⁴⁵Ca in the f7/2–p3/2–p1/2–f5/2 shell model with pairing and quadrupole forces, spin 5/2

⁴⁵Ca is modelled as five neutrons outside an inert ⁴⁰Ca core, in the finite basis of the orbits 0f7/2, 1p3/2, 1p1/2 and 0f5/2 at ε = 0, 2.1, 4 and 6.5 MeV. They interact only through pairing of time-reversed states, with G = 0.4 MeV (so that a J = 0 pair in one orbit gains (j + ½)G), and the force −0.06 MeV·(r₁r₂/b²)² P₂(cos θ₁₂) between distinct nucleons, for oscillator orbitals of length b. Bound E, the lowest of the 253 levels with spin I = 5/2.

Bounds are rounded outwards (lower ones down, upper ones up). Gaps come from the printed numbers, and each set of other percentages is rounded to sum to 100%, counting any unlisted rest.

Some diagonal elements of the interaction V, in MeV:
f7/2–f7/2, J = 0, 2, 4, 6: −1.89, −0.14, 0.10, 0.10
f7/2–p3/2, J = 2…5: −0.18, 0.09, 0.06, 0.14
f7/2–p1/2, J = 3, 4: 0, 0
p3/2–p3/2, J = 0, 2: −1.04, 0.15
p3/2–p1/2, J = 1, 2: 0.24, 0.05
p1/2–p1/2, J = 0: −0.40
Between J = 0 pairs in f7/2, p3/2, p1/2, f5/2, V ≈ [−1.89, −1.44, −0.80, −1.43; −1.44, −1.04, −0.91, −1.04; −0.80, −0.91, −0.40, −0.98; −1.43, −1.04, −0.98, −1.48].

Average over all determinants of (f7/2)⁵. Pair counts times means of the unrounded V are 10·(−0.016) for f7/2–f7/2. With Σε = 0, this centroid, taken without regard to spin, is −0.16.

H is the sum over 10 pairs of V + (ε₁ + ε₂)/4, whose lowest eigenvalues are at least −3.652 (J = 0), −0.210 (J = 2), −0.030 (J = 4) and 0.090 (J = 6). So E ≥ 10·(−3.652) ≥ −36.52. By Sasaki's bound one pair state holds at most (5 − 1)/2 = 2 pairs, so filling the multiplets gives E ≥ 2·(−3.652) + 8·(−0.210) ≥ −8.99.

Minimizing ⟨H⟩ over two-body density matrices that obey necessary conditions gives a lower bound. Coupled to good angular momentum, the matrix has 94 entries, with ⟨I²⟩ = 35/4 (which fixes the spin only on average). D, Q and G require ⟨O†O⟩ ≥ 0 for O = aa, a†a† and a†a, and T1 and T2 require ⟨O†O + OO†⟩ ≥ 0 for a†a†a† and a†a†a, in blocks labelled by the rank of O. Where a row's optimum clearly violates a block not yet imposed, one is named.
conditions | blocks, largest size | E ≥ | gap | violated eigenvalue | time
D | 7, 8 | −18.84 | 387% | G(1): −0.77 | 30 ms
DQ | 14, 8 | −18.84 | 387% | G(1): −0.77 | 40 ms
DG | 15, 13 | −4.09 | 72% | T2(3/2): −0.096 | 70 ms
DQG | 22, 13 | −4.09 | 72% | T2(3/2): −0.096 | 90 ms
+T1 | 31, 28 | −4.03 | 71% | T2(3/2): −0.066 | 0.2 s
+T2 | 41, 89 | −3.62 | 62% | – | 2 s
From above, diagonalization (1,346 states, 0.1 s) gives −0.71. So −3.62 ≤ E ≤ −0.71 MeV, with the lower bound from the +T2 row, whose own certificate isn't printed. Gaps to that upper bound are shares of 4.68 MeV, the depth of V's lowest eigenvalue.

In the trial state, the DQG certificate's squares make up its gap of 3.38 MeV (G 91%, D 9%). Of its 8 G blocks, these matter most. Listed, from unrounded values, are the lowest eigenvalue at the DQ optimum, the MeV lost if the block is dropped, its squares' value in the trial state, and the main transitions in its leading square.
block | eigenvalue | loss | value | transitions
(3) | −0.77 | 0.71 | 0.96 | 39% f5/2→p3/2, 24% f5/2→p1/2, 12% f7/2→f7/2
(5) | −0.41 | 0.47 | 1.33 | 86% f5/2→f5/2, 11% f7/2→f7/2
(2) | −0.67 | 0.15 | 0.35 | 63% f5/2→f7/2, 23% p3/2→f7/2, 7% p1/2→p3/2
(1) | −0.77 | 0.14 | 0.05 | 50% f5/2→p3/2, 25% p1/2→p1/2, 13% f5/2→f7/2
(4) | −0.41 | 0.11 | 0.40 | 41% f5/2→p3/2, 25% p3/2→f7/2, 14% p1/2→f7/2

The orbits' occupations (uncertified), and the number of pairs in the fullest J = 0 state:
optimum | f7/2 | p3/2 | p1/2 | f5/2 | pairs
DQ | 3.20 | 1.03 | 0.39 | 0.37 | 5.66
DQG | 4.29 | 0.55 | 0.08 | 0.08 | 1.66
+T1 | 4.33 | 0.49 | 0.09 | 0.09 | 1.67
+T2 | 4.45 | 0.41 | 0.07 | 0.07 | 1.54
diagonalization | 4.77 | 0.19 | 0.02 | 0.02 | 0.31

The lowest level of each of these spins, with the same H, has these two lower bounds and upper bound:
I | DQG | +T2 | E ≤
1/2 | −4.34 | −4.07 | 0.18
3/2 | −4.25 | −3.91 | −1.16
5/2 | −4.09 | −3.62 | −0.71
7/2 | −3.87 | −3.21 | −2.45
9/2 | −3.58 | −2.68 | −0.30
11/2 | −3.22 | −2.02 | −0.34
13/2 | −2.74 | −1.22 | 1.45
These figures can't order I = 1/2, 3/2, 5/2 or 9/2 against I = 7/2. Above the I = 7/2 level, I = 11/2 lies at 0.43 to 2.87 and I = 13/2 lies at 1.23 to 4.66 MeV. A mixture of the I = 3/2 and 7/2 trial states has the same ⟨I²⟩ as I = 5/2 and an energy of at most −1.69, so no further positivity condition could lift that spin's bound above that energy.